Exactly solvable pieces for the mixed-spin (5/2, 3/2) Heisenberg model on a modulated simple cubic lattice, J = (1, 1/3, 1/2)

Spins 5/2 (A sites) and 3/2 (B sites) sit on an infinite simple cubic lattice with a periodic pattern of couplings. Its 3D cell has four sites (A1, A2, B1, B2), and A2(1,0,0) is A2 shifted by (1,0,0) cells. Each cell's twelve bonds form three symmetry classes:
class 1, J₁ = 1: A1–A2, A1–A2(1,0,0), A1–A2(0,1,0) (making sheets)
class 2, J₂ = 1/3: A1–B1, A1–B1(1,0,0), A1–B1(1,−1,0), A2–B2, A2–B2(0,−1,0), A2–B2(1,−1,0) (making sheets)
class 3, J₃ = 1/2: B1–B2(0,0,1), B1–B2(−1,0,1), B1–B2(0,−1,1) (making sheets)
H = Σ J Sᵢ·Sⱼ counts each bond once, with ħ = 1. Bound the ground-state energy per site, e.

Decimal bounds are rounded outwards (lower ones down, upper ones up). Gaps and percentages come from the printed numbers.

Let cₖ be the mean of ⟨S·S⟩ over class k. The classes have 3/4, 3/2 and 3/4 bonds per site, so e = (3/4)c₁ + (1/2)c₂ + (3/8)c₃. An operator inequality on a small piece, averaged over its symmetry copies, constrains c₁, c₂ and c₃ in any state. Minimizing e under such constraints gives a lower bound. A piece's sites are numbered as listed, and a sum of spins shares its letter with its quantum number.

Single bonds allow −35/4 ≤ c₁ ≤ 25/4 for spins 5/2 and 5/2, −21/4 ≤ c₂ ≤ 15/4 for spins 3/2 and 5/2 and −15/4 ≤ c₃ ≤ 9/4 for spins 3/2 and 3/2, so e ≥ −339/32, with the optimum c = (−35/4, −21/4, −15/4).

Stars.
(a) On the four-arm star {A1, B1, A2, A2(1,0,0), A2(0,1,0)}, K = S₂+S₃+S₄+S₅ and T = S₁+K give S₁·K = (1/2)T(T+1) − (1/2)K(K+1) − 35/8, with minimum −25 at (K, T) = (9, 13/2) (next −45/2 at (8, 11/2), then −20 at (7, 9/2)). Its bonds 1–3, 1–4, 1–5 (class 1) and 1–2 (class 2) give 3c₁ + c₂ ≥ −25, which the last optimum's −63/2 violates.
(b) On the four-arm star {B1, B2(0,0,1), B2(−1,0,1), B2(0,−1,1), A1}, K = S₂+S₃+S₄+S₅ and T = S₁+K give S₁·K = (1/2)T(T+1) − (1/2)K(K+1) − 15/8, with minimum −12 at (K, T) = (7, 11/2) (next −21/2 at (6, 9/2), then −9 at (5, 7/2)). Its bonds 1–5 (class 2) and 1–2, 1–3, 1–4 (class 3) give c₂ + 3c₃ ≥ −12, which the last optimum's −33/2 violates.
(c) On the six-arm star {A1, B1, B1(1,0,0), B1(1,−1,0), A2, A2(1,0,0), A2(0,1,0)}, K = S₂+…+S₇ and T = S₁+K give S₁·K = (1/2)T(T+1) − (1/2)K(K+1) − 35/8, with minimum −65/2 at (K, T) = (12, 19/2) (next −30 at (11, 17/2), then −55/2 at (10, 15/2)). Its bonds 1–5, 1–6, 1–7 (class 1) and 1–2, 1–3, 1–4 (class 2) give 3c₁ + 3c₂ ≥ −65/2, which the last optimum's −42 violates.
By (a), (b) and (c), e = (3/16)(3c₁ + c₂) + (1/8)(c₂ + 3c₃) + (1/16)(3c₁ + 3c₂) ≥ −75/16 − 3/2 − 65/32 = −263/32, now at c = (−85/12, −15/4, −11/4).

Complete multipartite pieces.
(d) On the square {B2, A1, A2, A2(0,1,0)} (opposite corners first), K = S₁+S₂, L = S₃+S₄ and T = K+L give K·L = (1/2)T(T+1) − (1/2)L(L+1) − (1/2)K(K+1), with minimum −24 at (K, L, T) = (4, 5, 1) (next −22 at (4, 5, 2)). Its bonds 2–3, 2–4 (class 1) and 1–3, 1–4 (class 2) give 2c₁ + 2c₂ ≥ −24, which the last optimum's −65/3 satisfies.
They gain nothing, as c = (−85/12, −15/4, −11/4) still satisfies both inequalities kept for these pieces. The other is 2c₂ + 2c₃ ≥ −15, from equal weights on the square {B1, B1(1,0,0), B2(0,0,1), A1} (opposite corners first).

Trial states give upper bounds.
Put A2 and B1 down and A1 and B2 up in every cell. Then 3 of 3, 6 of 6 and 3 of 3 bonds are antiparallel, so c = (−25/4, −15/4, −9/4) and e ≤ −237/32 = −7.40625.
On each antiparallel bond of class 1 or 3, with i up and j down, now apply exp(−2iθ SˣᵢSʸⱼ), and write s = sin θ, u = cos θ. These gates commute, and a partner of spin S shortens a site's mean spin by u^(2S). Summing 2S over a site's partners gives m = 15 (A1, A2) and 9 (B1, B2). With g = uᵐ⁻¹, a gated bond's ⟨S·S⟩ is multiplied by gᵢgⱼ + s(gᵢ + gⱼ), and any other's by u^(2S) for each partner that its ends don't share:
  c₁ = −(25/4)u²⁸ − (25/2)su¹⁴
  c₂ = −(15/4)u²⁴
  c₃ = −(9/4)u¹⁶ − (9/2)su⁸
At s = 0.06, c ≈ (−6.6736, −3.5912, −2.4521) and e ≤ −7.7203.

Each row keeps the pieces above it, except in the last column. Gaps run from the exact fractions above to the −7.7203 of the gated state, relative to its magnitude.
pieces added | inequalities kept for these pieces (the strongest for each left side) | e ≥ | gap | e ≥ from these and single bonds
single bonds | 6 | −10.5938 | 37% | −10.5938
stars | 13 | −8.2188 | 6.5% | −8.2188
complete multipartite pieces | 2 | −8.2188 | 6.5% | −9.5938
The last column also rests on:
  for complete multipartite pieces, e = (1/4)c₁ + (3/8)c₃ + (1/4)(2c₁ + 2c₂) ≥ −35/16 − 45/32 − 6 = −307/32
Of the inequalities kept in all rows together, ten aren't printed above, as no bound in the table needs them.

So −8.2188 ≤ e ≤ −7.7203. The gated state leaves slack 1.3880 in (a), 1.0525 in (b) and 1.7056 in (c). Multiplied by 3/16, 1/8 and 1/16, that is 52.2%, 26.4% and 21.4% of the gap of 0.4985. With e ≤ −7.7203, single bonds and the lettered inequalities force −8.248 ≤ c₁ ≤ −5.754; −5.080 ≤ c₂ ≤ −0.256; c₃ ≤ −1.420.

Varying J₂ alone also uses:
  3c₁ ≥ −85/4, from equal weights on the three-arm star {A1, A2, A2(1,0,0), A2(0,1,0)}
  3c₂ ≥ −51/4, from equal weights on the three-arm star {B1, A1, A1(−1,0,0), A1(−1,1,0)}
  3c₃ ≥ −33/4, from equal weights on the three-arm star {B1, B2(0,0,1), B2(−1,0,1), B2(0,−1,1)}
  3c₂ + 3c₃ ≥ −39/2, from equal weights on the six-arm star {B1, B2(0,0,1), B2(−1,0,1), B2(0,−1,1), A1, A1(−1,0,0), A1(−1,1,0)}
The bound is then a broken line:
J₂ | optimal c | e ≥
0 to 3/4 | (−85/12, −15/4, −11/4) | −203/32 − (45/8)J₂
3/4 to 2 | (−79/12, −17/4, −9/4) | −185/32 − (51/8)J₂